Zero-range trimers of one atom each of ⁸⁸Sr, ⁸⁷Rb and ²³Na

One atom each of ⁸⁸Sr, ⁸⁷Rb and ²³Na are at rest in the continuum, with orbital angular momentum L = 0. Units are such that ħ²/2m = 23/88, 23/87 and 1. The ⁸⁸Sr–²³Na and ⁸⁷Rb–²³Na pairs alone have zero-range s-wave forces, which act only while the third particle's wave number q is below Λ = 1. The scattering length is a₁ = −50, −200, −1000, ∞, 1000, 100 or 20 for the first, with a₂ = 30. Enclose the trimers' energies E = −B.

Bounds and ranges are rounded outwards (lower ends down, upper ends up), with λ and each entry of Schur's maximum rounded up. Percentage excesses come from the printed bounds.

Counting levels. Below the dimer threshold, the number of levels under −B equals the number of eigenvalues above 1 of the Skorniakov–Ter-Martirosian kernel K(q, q′) on 0 < q < Λ (Birman–Schwinger). With k = ħ²/2m, a pair ij and its spectator l have kinetic energy κp² + νq², where κ = kᵢ + kⱼ and ν = kₗ + kᵢkⱼ/κ, and d(q) is the pair's inverse scattering amplitude. Passing a particle k from a pair κ to a pair κ′ contributes w/(π sin φ) times the Legendre function Q₀(z) = artanh(1/z), where sin φ = k/√(κκ′) and w counts the exchanges:
⁸⁸Sr–²³Na has κ = 111/88 and ν ≈ 0.4716, so d₁(q) = √(0.3739q² + (88/111)B) − 1/a₁;
⁸⁷Rb–²³Na has κ = 110/87 and ν ≈ 0.4705, so d₂(q) = √(0.3721q² + (87/110)B) − 1/a₂;
w = 1 and sin φ ≈ 0.7919 give K₁₂ ≈ 0.4020 Q₀[((110/87)q² + (111/88)q′² + B)/(2qq′)]/√(d₁(q) d₂(q′)).
K is symmetric, and its other blocks vanish. These decimals are rounded, and everything is calculated from the unrounded κ, ν and sin φ.

Scale invariance. At B = 1/a = 0 and without the cut-off, each block multiplies q^(is − 1/2) by 2w sinh(φs)/[s sin 2φ cosh(πs/2)], with q measured in units of √κ. At s = 0 these form the matrix [0, 1.8897; 1.8897, 0], whose top eigenvalue is at most λ = 1.89. It falls to 1 at s₀ ∈ [0.87277, 0.87278], so when every a is infinite there is an Efimov tower, with energy ratios tending to exp(2π/s₀) ≈ 1338. Since Q₀ is positive and falls as B grows, Schur's test rules out levels below −B if d(q) ≥ λq√(ν/κ) for all q < Λ. Take a₁ = 100, where the threshold is at B ≈ 0.001405. The worst q is Λ, so B ≤ max of κ(λΛ√(ν/κ) + 1/a)² − νΛ², that is of 1.25 and 1.31.

Sharper tests. A trace of K² or K⁴ below 1 also excludes levels. For two-sided bounds, K is interpolated at n Gauss points on each of about 7 panels (more at shallower depths). Analyticity bounds the error in the Hilbert–Schmidt norm by a δ ∝ 3⁻ⁿ, and no eigenvalue moves by more. For the lowest level:
test | B ≥ | B ≤ | its excess over the best lower bound | time
Schur's test | – | 1.31 | 9244% | <0.01 s
tr K² < 1 | – | 0.0552 | 294% | 0.05 s
tr K⁴ < 1 | – | 0.0290 | 107% | 0.06 s
n = 7, δ ≈ 0.15 | 0.0027 | 0.035 | 150% | 0.1 s
n = 10, δ ≈ 0.0057 | 0.0135 | 0.0146 | 4.1% | 0.09 s
n = 14, δ ≈ 7.1×10⁻⁵ | 0.014013 | 0.014026 | 0.046% | 0.1 s
n = 19, δ ≈ 2.9×10⁻⁷ | 0.01401961 | 0.01401971 | 0.00071% | 0.2 s
At that level K's largest eigenvalues in size are about 1.000, −1.000, −0.284, 0.284 and 0.086; all but the 1 are slack in the traces. As the depth below threshold shrinks, the three highest eigenvalues rise (uncertified; the trace runs over all, unrounded):
depth | first | second | third | tr K²
1 | 0.1242 | 0.00414 | 0.00019 | 0.03088
0.1 | 0.5531 | 0.0840 | 0.0157 | 0.6266
0.01 | 1.045 | 0.3109 | 0.0976 | 2.399
0.001 | 1.430 | 0.5827 | 0.2266 | 4.892
0.0001 | 1.670 | 0.7505 | 0.3099 | 6.945
1×10⁻⁶ | 1.809 | 0.8316 | 0.3485 | 8.229

The spectrum, with n = 19 (14 for the last column) and up to five levels. Depths are measured from the threshold.
a₁ | threshold B | depths of the levels | any other is shallower than
−50 | 0.001405 | [0.008718, 0.008719] | 1×10⁻⁷
−200 | 0.001405 | [0.01055, 0.01056] | 1×10⁻⁷
−1000 | 0.001405 | [0.01107, 0.01109] | 1×10⁻⁷
∞ | 0.001405 | [0.01121, 0.01122] | 1×10⁻⁷
1000 | 0.001405 | [0.01134, 0.01135] | 1×10⁻⁷
100 | 0.001405 | [0.01261, 0.01262] | 1×10⁻⁷
20 | 0.003153 | [0.01757, 0.01758] | 3×10⁻⁷